Delsarte–Yudin bounds for 94 particles on the sphere S² with the Riesz repulsion 1/r⁴

N = 94 classical particles lie on the unit sphere in ℝ³, and r is the chord between two. The energy E sums 1/r⁴ over all 4371 pairs, and E₀ is its minimum.

Bounds are rounded outwards (lower ones down, upper ones up). Gaps come from the printed bounds, and shares of the gap are rounded so that they add up.

With t = x·y = 1 − r²/2, a pair has f(t) = 1/(2 − 2t)². The zonal polynomials of S² are P₁ = t, P₂ = (3t² − 1)/2, P₃ = (5t³ − 3t)/2, P₄ = (35t⁴ − 30t² + 3)/8, P₅ = (63t⁵ − 70t³ + 15t)/8, P₆ = (231t⁶ − 315t⁴ + 105t² − 5)/16, P₇ = (429t⁷ − 693t⁵ + 315t³ − 35t)/16, … By the addition theorem, each structure factor S_k = 1 + (1/47) Σ_pairs P_k(t) is a sum of squares. For h = Σ c_k P_k,
E = 4418 c₀ − 47 h(1) + Σ_pairs (f − h) + 47 Σ_(k≥1) c_k S_k,
so E₀ ≥ 4418 c₀ − 47 h(1) if h ≤ f and c₁, c₂, … ≥ 0.

Where should h touch f? The uniform moments are ⟨t^j⟩ = 0, 1/3, 0, 1/5, 0, 1/7, 0, 1/9, 0, … If S₁ to S_m vanished, a particle's 93 partners would have Σ t^j = 94⟨t^j⟩ − 1 = −1, 91/3, −1, 89/5, −1, 87/7, −1, 85/9, −1, … up to j = m. Rule m, the Gauss or Radau quadrature for these sums, puts w partners at each root t of a polynomial. As f's derivatives are nonnegative, its Hermite interpolant there is an h ≤ f. Each has c_k ≥ 0, and proves E₀ ≥ 47 Σ w f. The last column is the rule's own 1 + Σ w P_(m+1)(t), which no real configuration can make negative. The table skips some m, and its entries are calculated from the unrounded t and w.
m | polynomial | t (w) | f(t) | lower bound | S_(m+1)
1 | 93t + 1 | −0.011 (93) | 0.2447 | 1069 | −45
2 | (t + 1)(69t − 22) | −1 (23.24), 0.319 (69.76) | 0.06250, 0.5388 | 1834 | −50
3 | 135t² + 3t − 44 | −0.582 (46.47), 0.560 (46.53) | 0.09988, 1.291 | 3040 | −35
4 | (t + 1)(110t² − 41t − 22) | −1 (10.32), −0.298 (47.62), 0.671 (35.06) | 0.06250, 0.1484, 2.308 | 4164 | −37
6 | (t + 1)(1435t³ − 555t² − 615t + 111) | −1 (5.8), −0.581 (30.52), 0.166 (36.04), 0.801 (20.63) | 0.06250, 0.1001, 0.3597, 6.324 | 6903 | −30
7 | 1365t⁴ + 70t³ − 1140t² − 30t + 111 | −0.863 (16.13), −0.349 (30.24), 0.322 (30.26), 0.838 (16.36) | 0.07203, 0.1374, 0.5443, 9.556 | 8372 | −24
12 | degree 7 | −1 (1.88), −0.857 (11), −0.548 (17.52), −0.136 (20.57), 0.298 (19.58), 0.670 (14.81), 0.911 (7.63) | 0.06250, 0.07249, 0.1043, 0.1936, 0.5075, 2.295, 31.50 | 13685 | −17
16 | degree 9 | −1 (1.08), −0.917 (6.45), …, 0.493 (13.5), 0.748 (10.27), 0.923 (6.03) | 0.06250, 0.06803, …, 0.9722, 3.936, 41.92 | 14943 | −3.7
17 | degree 9 | −0.975 (3.01), −0.868 (6.99), …, 0.500 (13.17), 0.750 (10.13), 0.923 (6) | 0.06409, 0.07161, …, 0.9989, 3.994, 42.11 | 14960 | 8.8
At m = 18, the rule has a root outside (−1, 1). Rule 17 has S₁₉ = 17, S₂₀ = −8.7, S₂₁ = −3.7, S₂₂ = 2.0, S₂₃ = −1.9.

For an explicit h of degree 6, round the nodes to −1, −0.6, −0.6, 0.2, 0.2, 0.8, 0.8 (doubled where h is tangent). Calculated unrounded and shown to 4 decimals, f's divided differences are
order 0: 0.0625, 0.0977, 0.0977, 0.3906, 0.3906, 6.25, 6.25
order 1: 0.0879, 0.1221, 0.3662, 0.9766, 9.7656, 62.5
order 2: 0.0854, 0.3052, 0.7629, 14.6484, 87.8906
order 3: 0.1831, 0.5722, 9.9182, 122.0703
order 4: 0.3242, 6.6757, 80.1086
order 5: 3.5286, 52.4521
order 6: 27.1797
h = 0.0625 + 0.0879(t + 1) + 0.0854(t + 1)(t + 0.6) + 0.1831(t + 1)(t + 0.6)² + 0.3242(t + 1)(t + 0.6)²(t − 0.2) + 3.5286(t + 1)(t + 0.6)²(t − 0.2)² + 27.1797(t + 1)(t + 0.6)²(t − 0.2)²(t − 0.8)
= −0.0181 + 2.4036t + 1.8394t² − 17.067t³ − 12.8937t⁴ + 30.7083t⁵ + 27.1797t⁶
= 1.8992 + 5.3241 P₁ + 6.8012 P₂ + 6.8214 P₃ + 5.5245 P₄ + 3.8995 P₅ + 1.8826 P₆.
Here f − h = (t + 1)(t + 0.6)²(t − 0.2)²(t − 0.8)² f⁽⁷⁾(ξ)/5040 ≥ 0, h(1) = 32.15 and E₀ ≥ 6879.

Rule 17 violates S₂₀ ≥ 0. Linear programs go further, with h ≤ f proved in interval arithmetic.
degree | k > 17 held at S_k ≈ 0 | nearest shells t (w) with w ≥ 0.01, uncertified | lower bound | next S_k ≤ −0.002 (k ≤ 44) | seconds
20 | 20 | 0.501 (13.11), 0.75 (10.11), 0.923 (6) | 14961 | S₂₁ = −12 | 0.1
21 | 20, 21 | 0.504 (12.9), 0.751 (10.06), 0.923 (5.99) | 14965 | S₂₂ = −11 | 0.09
22 | 20, 21, 22 | 0.51 (12.37), 0.751 (9.97), 0.923 (5.98) | 14971 | S₂₃ = −10 | 0.08
23 | 20, 21, 22, 23 | 0.524 (10.72), 0.753 (9.82), 0.923 (5.97) | 14977 | S₂₄ = −9.0 | 0.07
44 | 19, 20, 21, 22, 23, 24, 25, 26, 27, 28, 29, 33, 34, 35, 39, 40, 41, 42, 43, 44 | 0.709 (5.38), 0.776 (5.51), 0.924 (5.86) | 15019 | – | 0.2

The best of 1000 numerical descents has, numerically, the point group D2, 24 kinds of site and the Delaunay coordinations 5 (×12), 6 (×82), with t from −1 to 0.934. Its verified energy gives 15019 ≤ E₀ ≤ 15214. Relative to the upper bound, the gap is 93% at degree 1, 88% at 2, 80% at 3, 73% at 4, 55% at 6, 45% at 7, 10% at 12, 1.8% at 16, 1.7% at 17, 1.7% at 20, 1.6% at 21, 1.6% at 22, 1.6% at 23 and 1.3% at 44.

Of the remaining gap of 195, Σ (f − h) supplies 55.3% (all shares are uncertified, and from unrounded values). Here the trial's pairs are assigned to the relaxed optimum's nearest shell in t, for the first 7 of 19:
r | partners, relaxed | partners, trial | share of gap
0.391 | 5.86 | 5.87 | 50.5%
0.669 | 5.51 | 5.62 | 3.5%
0.763 | 5.38 | 5.57 | 0.4%
0.990 | 8.89 | 6.98 | 0.1%
1.055 | 2.63 | 4.17 | under 0.1%
1.123 | 3.11 | 4.13 | under 0.1%
1.275 | 9.70 | 7.06 | under 0.1%
The S_k supply 44.7%, with 22.1% from those that the next table leaves out. Forbidding P_k at degree 44 adds the last column to the relative gap. A 0 means zero within the solvers' tolerance.
k | c_k | relaxed S_k | trial S_k | share of gap | loss
1 | 18.5 | 0 | 0 | 0% | 96%
2 | 27.3 | 0 | 4.9×10⁻⁵ | under 0.1% | 90%
13 | 4.75 | 0 | 0.046 | 5.3% | 7.4%
15 | 1.14 | 0 | 0.016 | 0.4% | 2.1%
16 | 0.337 | 0 | 0.37 | 3.0% | 0.42%
17 | 0 | 0.91 | 3.6 | 0% | 0
18 | 0 | 14 | 8.7 | 0% | 0
19 | 0.148 | 0 | 1.3 | 4.6% | 0.020%
20 | 0.358 | 0 | 0.24 | 2.1% | 0.20%
21 | 0.516 | 0 | 0.57 | 7.2% | 0.19%

No slack term can exceed the gap, so a ground state has every r ≥ 0.23 (by interval bounds on the last f − h; the trial's least is 0.363) and S₁ ≤ 195/(47c₁) ≤ 0.23, or |Σx| ≤ 4.7.